11 repelling beads joined by 14 springs

Classical beads a to k move in three dimensions. Each of the springs ab, bc, bh, bk, cd, ci, de, dj, ef, eg, ek, gh, gj, hi has the energy r²/2, and each of the 55 pairs of beads adds 1/r, r being their distance. Springs can cross. Enclose the lowest energy E₀.

Bounds are rounded outwards (lower ones down, upper ones up), the best c down, and energies in other dimensions up. Gaps come from the printed bounds.

For any w > 0, 1/r ≥ m(w) − wr²/2 with m = (3/2)w^(1/3), and equality at w = 1/r³. Giving each pair a weight w leaves Σ m(w) plus a quadratic form in the positions, with the matrix Ω = L − L(w), where L is the springs' graph Laplacian and L(w) that of the weights. So Ω ⪰ 0 proves E₀ ≥ Σ m(w).

Equal weights. The degrees are 1, 4, 3, 3, 4, 1, 3, 3, 2, 2, 2, and det(λ − L) = λ(λ − 2)(λ − 4)(λ² − 4λ + 2)(λ² − 7λ + 7)(λ⁴ − 11λ³ + 39λ² − 52λ + 22). Its lowest nonzero root, 0.5858, must cover the eigenvalue 11w of L(w), so w = 0.05325 (rounded down) and E₀ ≥ 31.03.

Paths. There are 14, 23, 15, 3 pairs at graph distances D = 1, 2, 3, 4. Try w = c/D³. By Cauchy–Schwarz a pair's r² is at most D times the sum of r² along a shortest path, so it loads each spring there by c/D², shared equally among such paths. The loads, divided by c, are
cd gh: 1 + 4/4 + (9/2)/9 + 1/16 = 2.5625
bk ek: 1 + 4/4 + 3/9 + 1/16 = 2.3958
bc bh de eg: 1 + 4/4 + 3/9 + (1/2)/16 = 2.3646
ab ef: 1 + 3/4 + 4/9 + 2/16 = 2.3194
ci dj gj hi: 1 + 2/4 + (5/2)/9 + (1/2)/16 = 1.809
Loads up to 1 keep Ω ⪰ 0, so c ≈ 0.3902. The unrounded c gives m ≈ 1.0961, 0.5481, 0.3654, 0.2740 and E₀ ≥ 34.25. Testing Ω directly allows c = 0.4975, for 37.14.

Free weights. E is convex in the Gram matrix of the beads, so its minimum in 10 dimensions is easy to find, and its unrounded distances give the best w, here rounded down.
pairs | D | r | w | m
ab ef | 1 | 1.372 | 0.386 | 1.0922
bc bh de eg | 1 | 1.412 | 0.355 | 1.0621
bk ek | 1 | 1.399 | 0.365 | 1.0720
cd gh | 1 | 1.514 | 0.288 | 0.9906
ci dj gj hi | 1 | 1.237 | 0.528 | 1.2124
ac ah df fg | 2 | 2.558 | 0.0597 | 0.5862
ak fk | 2 | 2.324 | 0.0796 | 0.6453
bd bg ce eh | 2 | 2.360 | 0.076 | 0.6354
be | 2 | 2.364 | 0.0757 | 0.6345
bi ej | 2 | 1.870 | 0.152 | 0.8005
ch dg | 2 | 1.509 | 0.291 | 0.9940
cj di gi hj | 2 | 2.400 | 0.0723 | 0.6249
ck dk gk hk | 2 | 2.149 | 0.1 | 0.6962
ad ag cf fh | 3 | 3.685 | 0.0199 | 0.4065
ae bf | 3 | 3.587 | 0.0216 | 0.4177
ai fj | 3 | 2.778 | 0.0466 | 0.5398
bj ei | 3 | 3.178 | 0.0311 | 0.4717
cg dh | 3 | 2.138 | 0.102 | 0.7008
ij | 3 | 2.794 | 0.0458 | 0.5367
ik jk | 3 | 2.957 | 0.0386 | 0.5069
af | 4 | 4.648 | 0.00995 | 0.3226
aj fi | 4 | 4.550 | 0.0106 | 0.3295
Ω has the diagonal 0.286, 2.107, 1.108, 1.108, 2.107, 0.286, 1.108, 1.108, 0.475, 0.475, 0.634, and exact elimination finds only the positive pivots 0.286, 0.791, 0.757, 0.551, 1.53, 0.07, 0.445, 0.01, 0.003, 0.003. So E₀ ≥ 39.510. Weights of 14 digits (<0.01 s) give 39.536385, and with the best of 150 descents in 3D,
39.536385 ≤ E₀ ≤ 39.536386.

Relative to the upper bound, the gap is 22% with equal weights, 13% with paths, 6.1% with the best c and under 0.0001% with free weights. The relaxed optimum spans 3 dimensions (numerically), with Σx² = 19.8, 10.4, 2.28 along its principal axes. The best energies found in 1D (54.0837) and in 2D (40.9501) obey the same bound.